Bounds on the spin states of ions of spin 1/2 and 1 joined by two ligands at 105°

The cluster has seven orbitals and 11 electrons, with model parameters in eV:
- ion A: orbital d₁ at ε = 0; U = 3
- ligands L and M: orbitals x and y at ε = −6; U = 3, J = 0.6
- ion B: orbitals d₁ and d₂ at ε = −2; U = 3, J = 0.5
Each atom has Σ εᵢnᵢ + U Σ nᵢ↑nᵢ↓, plus Kanamori's (U − 5J/2)nᵢnⱼ − 2J Sᵢ·Sⱼ + J(c†ᵢ↑c†ᵢ↓cⱼ↓cⱼ↑ + h.c.) for each pair of its orbitals. The hopping −t Σσ (c†ᵢσ cⱼσ + h.c.) has t = 0.79 for A(d₁)–L(x) and A(d₁)–M(x); t = −0.79 for B(d₁)–L(x) and B(d₁)–M(x); t = 0.61 for A(d₁)–L(y), B(d₁)–L(y), A(d₁)–M(y) and B(d₁)–M(y).

E(S) is this finite model's lowest energy with total spin S, measured from −26.5 eV, the rounded minimum without hopping. Which spin is lowest, and how much of the Hilbert space does a proof need?

Bounds are rounded outwards (lower ones down, upper ones up, after a tiny safety margin that can shift even round values). Unless stated otherwise, differences and percentages come from the printed numbers.

Write n(s) for an atom with n electrons and spin s. The atomic multiplets used below are
- A: 0(0) at 0; 1(1/2) at 0; 2(0) at 3
- L and M: 2(1) at −10.8; 2(0) at −9.6 and −8.4; 3(1/2) at −12; 4(0) at −12
- B: 1(1/2) at −2; 2(1) at −2.5; 2(0) at −1.5; 3(1/2) at 0.5

Sort the states of spin S into classes by the multiplet on each atom, merging classes that differ by a symmetry of the bond pattern. If a state's parts have lengths xₖ, then ⟨H⟩ ≥ Σ fₖxₖ² − 2Σ τₖₗxₖxₗ, where fₖ is class k's atomic energy and τₖₗ, for l < k, is the norm of the hopping between two classes. So this comparison matrix's lowest eigenvalue bounds E(S) from below. H also conserves the parity of the electron count in each of {A(d₁), L(x), L(y), M(x), M(y), B(d₁)} and B(d₂), so each parity sector can have its own matrix, and E(S) is at least the least of their bounds. Numerically a lowest state lies in (even, odd) for S = 1/2 and 3/2. There the matrix has 11 classes for S = 1/2 and five classes for S = 3/2.

class | A L M B | f | τ to earlier rows, S = 1/2 | τ to earlier rows, S = 3/2 | x² at the bound, S = 1/2 | true weight
1 | 1(1/2) 4(0) 4(0) 2(1) | 0 | – | – | 0.422 | 0.741
2 | 1(1/2) 4(0) 4(0) 2(0) | 1 | – | no such state | 0.110 | 0.0001
3 | 0(0) 4(0) 4(0) 3(1/2) | 3 | – | no such state | 0.040 | 0.003
4 | 1(1/2) 4(0) 3(1/2) 3(1/2) | 3 | 1.41 to 1, 1.41 to 2, 2.00 to 3 | 1.41 to 1 | 0.228 | 0.120
5 | 2(0) 4(0) 3(1/2) 2(1) | 3 | 1.41 to 1 | 1.41 to 1 | 0.105 | 0.118
6 | 2(0) 4(0) 4(0) 1(1/2) | 3.5 | 1.73 to 5 | no such state | 0.019 | 0.002
7 | 2(0) 4(0) 3(1/2) 2(0) | 4 | 1.41 to 2, 0.998 to 6 | no such state | 0.028 | 0.0003
8 | 2(0) 3(1/2) 3(1/2) 3(1/2) | 6 | 1.41 to 4, 1.22 to 5, 1.22 to 7 | 1.41 to 4, 1.41 to 5 | 0.027 | 0.010
9 | 2(0) 4(0) 2(1) 3(1/2) | 7.2 | 0.998 to 4, 0.499 to 5, 0.864 to 7 | 0.998 to 4, 0.998 to 5 | 0.008 | 0.001
10 | 2(0) 4(0) 2(0) 3(1/2) | 8.4 | 0.998 to 4, 0.864 to 5, 0.499 to 7 | no such state | 0.007 | 0.004
11 | 2(0) 4(0) 2(0) 3(1/2) | 9.6 | 0.998 to 4, 0.864 to 5, 0.499 to 7 | no such state | 0.006 | 0.0004

With their entries unrounded, the matrices' lowest eigenvalues are at least −1.742 and −1.178. Next, keep all states below a cut in f. Alone they give an upper bound. Keeping their coupling to the rest, whose own block is replaced by floors from its comparison matrix, gives a lower bound. For S = 1/2 the cuts keep 1, 4, 40 and 90 of 112 states. The last row is a verified diagonalization, and the others took 0.2 s in all.

method | E(1/2) | E(3/2)
classes by charge alone | ≥ −2.072 | ≥ −1.236
classes by multiplet | ≥ −2.179 | ≥ −1.236
classes by multiplet and parity | ≥ −1.742 | ≥ −1.178
cut at 1 eV | [−1.742, 0.001] | [−1.178, 0.001]
cut at 3 eV | [−1.742, 0.001] | [−1.178, 0.001]
cut at 6 eV | [−1.126, −1.008] | [−1.104, −0.996]
cut at 10 eV | [−1.126, −1.125] | [−1.104, −1.103]
all states | [−1.1256, −1.1255] | [−1.1032, −1.1031]

For S = 1/2 the multiplet bound in the sector shown misses the last row's upper end by 0.6165 eV, or 55% of |E(1/2)|, which measures the gain from hopping. Making the true state's couplings between classes all negative accounts for 0.1% of the unrounded slack; that part is interference around loops of classes. Finer classes needn't help: for S = 1/2, splitting the charge classes by multiplet lowers the bound. The ground state is a doublet, and the quartet is 22.3 to 22.5 meV higher. Given its upper bound, the rows down to the cut at 6 eV already exclude the other spin shown.

With every hopping scaled, the bound by multiplet and parity and a numerical eigenvector give these brackets.

factor | E(1/2) | E(3/2) | width/|E(1/2)|
0.25 | [−0.0863, −0.0818] | [−0.08235, −0.08174] | 5.5%
0.5 | [−0.383, −0.315] | [−0.3216, −0.3135] | 22%
1.5 | [−3.786, −2.315] | [−2.353, −2.148] | 64%
2 | [−6.364, −4.141] | [−3.693, −3.325] | 54%